Ground-state bootstrap of a loop of three Josephson junctions

Superconducting islands 1 and 2 and the ground, 0, are joined by the junctions 1–0 (area 0.5), 1–2 (flux phase π/2) and 2–0. A junction of the default area, 1, has capacitance C and Josephson energy 3, in units of e²/2C. A further capacitance 0.5C joins 1–2. H = 4nᵀc⁻¹n + V, where c is the capacitance matrix in units of C, nⱼ = −i ∂/∂φⱼ counts Cooper pairs, with no cut-off, and
  V = −1.5 cos φ₁ − 3 cos φ₂ + 3 sin(φ₁ − φ₂).
Bound the ground energy E₀ on both sides.

Bounds, including derived ones, are rounded outwards (lower ones down, upper ones up). Gaps and growth factors come from the printed numbers.

Here c = [2, −1.5; −1.5, 2.5], so the charging energy is (40n₁² + 48n₁n₂ + 32n₂²)/11. For an angle θ, write i[H, θ] = 2κm with [θ, m] = i, and V′ = i[m, V]. The stationarity of m sin tθ is the recursion 2κt⟨m cos tθ m⟩ = ⟨V′ sin tθ⟩ − ½κt³⟨cos tθ⟩. For instance, at t = 1:
  θ = φ₁: κ = 40/11, m = n₁ + 0.6n₂, V′ = 1.5 sin φ₁ + 1.8 sin φ₂ + 1.2 cos(φ₁ − φ₂)
    ⟨m cos θ m⟩ = (165 − 400⟨cos φ₁⟩ + 132⟨sin φ₂⟩ − 165⟨cos 2φ₁⟩ − 198⟨cos(φ₁ + φ₂)⟩ + 198⟨cos(φ₁ − φ₂)⟩ + 132⟨sin(2φ₁ − φ₂)⟩)/1600
  θ = φ₁ − φ₂: κ = 24/11, m = (2n₁ − n₂)/3, V′ = sin φ₁ − sin φ₂ + 3 cos(φ₁ − φ₂)
    ⟨m cos θ m⟩ = (11⟨cos φ₁⟩ + 11⟨cos φ₂⟩ − 24⟨cos(φ₁ − φ₂)⟩ − 11⟨cos(2φ₁ − φ₂)⟩ − 11⟨cos(φ₁ − 2φ₂)⟩ + 33⟨sin(2φ₁ − 2φ₂)⟩)/96
  θ = φ₂: κ = 32/11, m = 0.75n₁ + n₂, V′ = 1.125 sin φ₁ + 3 sin φ₂ − 0.75 cos(φ₁ − φ₂)
    ⟨m cos θ m⟩ = (264 − 66⟨sin φ₁⟩ − 256⟨cos φ₂⟩ − 99⟨cos(φ₁ + φ₂)⟩ + 99⟨cos(φ₁ − φ₂)⟩ − 264⟨cos 2φ₂⟩ + 66⟨sin(φ₁ − 2φ₂)⟩)/1024

For a real periodic F, H is the local energy ε = (H exp F)/exp F plus a positive form in the operators ∂ⱼ − ∂ⱼF. Take
  F = 0.2 cos φ₁ + 0.5 cos φ₂ − 0.6 sin(φ₁ − φ₂)
  ∂₁F = −0.2 sin φ₁ − 0.6 cos(φ₁ − φ₂)
  ∂₂F = −0.5 sin φ₂ + 0.6 cos(φ₁ − φ₂)
  ε = (−456 − 425 cos φ₁ + 120 sin φ₁ − 850 cos φ₂ − 96 sin φ₂ + 40 cos 2φ₁ + 120 cos(φ₁ + φ₂) − 120 cos(φ₁ − φ₂) + 930 sin(φ₁ − φ₂) + 200 cos 2φ₂ − 96 sin(2φ₁ − φ₂) − 120 sin(φ₁ − 2φ₂) − 216 cos(2φ₁ − 2φ₂))/550
A sum of squares proves ε ≥ −3.61, so E₀ ≥ −3.61.

At level L, an operator O combines products of up to L of V's exponentials, and of up to L − 1 with one nⱼ. Every state has ⟨O†O⟩ ≥ 0, and the ground state is stationary and has ⟨O†[H, O]⟩ ≥ 0 too. The least and greatest ⟨H⟩ that they allow bound E₀, by exactly checked semidefinite duals. The gap is from the lower bound to the best trial energy, relative to the energy gained from V, −E₀ ≈ 2.82.

L | operators | lower, from ⟨O†O⟩ alone | lower | upper | gap | seconds
1 | 9 | −3.30 | −3.16 | none | 0.12 | 0.07
2 | 33 | −2.866 | −2.8253 | −1.77 | 0.0019 | 1

Trial states give E₀ ≤ −1.97 (a product state) and E₀ ≤ −2.8199 (all |nⱼ| ≤ 15). With constraints left out at level 2:

restriction | lower | distance from the best trial energy grows by
no exponential multiplies an nⱼ | −2.911 | ×17
only multiples of one term's angle | −2.8299 | ×1.9
no product of two exponentials | −2.887 | ×12
no new operator uses φ₁ | −2.838 | ×3.4
no new operator uses φ₁ − φ₂ | −2.876 | ×10

The constraints bound other means too. The last two columns are uncertified.

mean of | certified at level 2, with ⟨H⟩ ≤ the trial energy | an optimum of ⟨O†O⟩ ≥ 0 at level 1 | product state
cos φ₁ | [0.348, 0.366] | 0.37 | 0.40
sin(φ₁ − φ₂) | [−0.683, −0.662] | −0.68 | −0.33
cos φ₂ | [0.604, 0.633] | 0.64 | 0.67
n₁² | [0.360, 0.395] | 0.29 | 0.18
n₁n₂ | [−0.313, −0.283] | −0.23 | 0 within 10⁻⁴
cos(φ₁ − φ₂) | [0.207, 0.221] | 0.23 | 0.19
n₂² | [0.503, 0.541] | 0.41 | 0.34

With a flux phase of 0 on junction 1–2 instead, level 2 and a trial state put E₀ in [−3.3737, −3.3656], lower by at least 0.540. With a flux phase of π on junction 1–2 instead, level 2 and a trial state put E₀ in [−2.0008, −1.9989], higher by at least 0.819. Second-order perturbation theory gives −3.92, which is provably too low. The harmonic approximation min V + ½Σω, with min V ≈ −6.606 and ω ≈ 3.90, 4.54, gives −2.386, which is provably too high.